An undecomino in the magnetic field B = 2

· ■ ■ · ·
· ■ ■ ■ ·
■ ■ ■ ■ ■
· · ■ · ·

These unit squares have the origin at the picture's lower left corner. Bound the lowest eigenvalue λ₁ of the continuum (−i∇ − A)², with curl A = B and hard walls.

Bounds, including that on |A|, are rounded outwards (lower ones down, upper ones up). Percentages come from the printed bounds.

The flux is 2×11/2π = 3.50 quanta. Take A = B(−0.6y + 1.2, 0.4x − 0.9).

hull corner | A/B | squared
(3, 4) | (−1.2, 0.3) | 1.53
(1, 4) | (−1.2, −0.5) | 1.69
(0, 2) | (0, −0.9) | 0.81
(0, 1) | (0.6, −0.9) | 1.17
(2, 0) | (1.2, −0.1) | 1.45
(3, 0) | (1.2, 0.3) | 1.53
(5, 1) | (0.6, 1.1) | 1.57
(5, 2) | (0, 1.1) | 1.21

So |A| ≤ 1.3B, and by the triangle inequality no √λₙ moves faster than 1.3 per unit of B. If the bound so carried for level n exceeds Ritz value n − 1, Lehmann–Goerisch restores tight lower bounds below n. Each step thus spends at least one level. At B = 0, where Lehmann–Goerisch starts the chain from Liu's bound on a higher level, 2.5214 ≤ λ₁ ≤ 2.5218. Each row carries one bound to the next field, checks it against the Ritz value below it, and encloses λ₁ there.

at the old B | new B | carried bound | Ritz | λ₁
λ₃₄ ≥ 48.96 | 0.02 | (√48.96 − 0.026)² ≥ 48.59 | λ₃₃ ≤ 47.32 | 2.521 to 2.522
λ₃₁ ≥ 44.90 | 0.04 | (√44.90 − 0.026)² ≥ 44.55 | λ₃₀ ≤ 43.48 | 2.521 to 2.522
λ₂₇ ≥ 41.54 | 0.06 | (√41.54 − 0.026)² ≥ 41.20 | λ₂₆ ≤ 40.59 | 2.521 to 2.523
λ₂₅ ≥ 39.13 | 0.14 | (√39.13 − 0.104)² ≥ 37.83 | λ₂₄ ≤ 37.12 | 2.523 to 2.525
λ₂₄ ≥ 36.86 | 0.2 | (√36.86 − 0.078)² ≥ 35.91 | λ₂₃ ≤ 35.13 | 2.526 to 2.527
λ₂₃ ≥ 34.81 | 0.28 | (√34.81 − 0.104)² ≥ 33.59 | λ₂₂ ≤ 33.12 | 2.531 to 2.532
λ₂₀ ≥ 32.09 | 0.5 | (√32.09 − 0.286)² ≥ 28.93 | λ₁₉ ≤ 28.43 | 2.552 to 2.553
λ₁₈ ≥ 27.97 | 0.54 | (√27.97 − 0.052)² ≥ 27.42 | λ₁₇ ≤ 27.02 | 2.557 to 2.559
λ₁₇ ≥ 26.85 | 0.56 | (√26.85 − 0.026)² ≥ 26.58 | λ₁₆ ≤ 26.14 | 2.560 to 2.561
λ₁₆ ≥ 26.02 | 0.72 | (√26.02 − 0.208)² ≥ 23.94 | λ₁₅ ≤ 23.63 | 2.585 to 2.587
λ₁₅ ≥ 23.49 | 0.76 | (√23.49 − 0.052)² ≥ 22.98 | λ₁₄ ≤ 22.79 | 2.593 to 2.594
λ₁₄ ≥ 22.56 | 0.9 | (√22.56 − 0.182)² ≥ 20.86 | λ₁₃ ≤ 20.61 | 2.621 to 2.623
λ₁₃ ≥ 20.54 | 0.94 | (√20.54 − 0.052)² ≥ 20.07 | λ₁₂ ≤ 19.81 | 2.630 to 2.632
λ₁₂ ≥ 19.73 | 1.06 | (√19.73 − 0.156)² ≥ 18.36 | λ₁₁ ≤ 18.26 | 2.660 to 2.661
λ₁₁ ≥ 18.16 | 1.2 | (√18.16 − 0.182)² ≥ 16.64 | λ₁₀ ≤ 16.41 | 2.698 to 2.700
λ₁₀ ≥ 16.37 | 1.32 | (√16.37 − 0.156)² ≥ 15.13 | λ₉ ≤ 15.06 | 2.735 to 2.737
λ₉ ≥ 14.93 | 1.36 | (√14.93 − 0.052)² ≥ 14.53 | λ₈ ≤ 14.32 | 2.748 to 2.750
λ₈ ≥ 14.26 | 1.48 | (√14.26 − 0.156)² ≥ 13.10 | λ₇ ≤ 12.95 | 2.790 to 2.791
λ₇ ≥ 12.87 | 1.56 | (√12.87 − 0.104)² ≥ 12.13 | λ₆ ≤ 12.01 | 2.819 to 2.820
λ₆ ≥ 11.92 | 1.78 | (√11.92 − 0.286)² ≥ 10.02 | λ₅ ≤ 9.816 | 2.907 to 2.908
λ₅ ≥ 9.763 | 1.82 | (√9.763 − 0.052)² ≥ 9.440 | λ₄ ≤ 9.199 | 2.924 to 2.925
λ₄ ≥ 9.146 | 2 | (√9.146 − 0.234)² ≥ 7.785 | λ₃ ≤ 6.916 | 3.00557 to 3.00607

After 22 steps with 1956 quintic functions (13 s), 3.00557 ≤ λ₁ ≤ 3.00607, a width of 0.10% of the magnetic shift, which is about 3.00607 − 2.5214 = 0.48467. Also 4.813 ≤ λ₂ ≤ 4.815 and 6.909 ≤ λ₃ ≤ 6.916. The Landau bound λ₁ ≥ B reaches 67% of λ₁, and the diamagnetic bound, which is the field-free 2.5214, reaches 84%. Uncertified, the field-free state has the position covariance C ≈ [0.288, −0.057; −0.057, 0.289], so its shift B² det C/tr C ≈ 0.554 in the best linear gauge is 1.14 times the true one.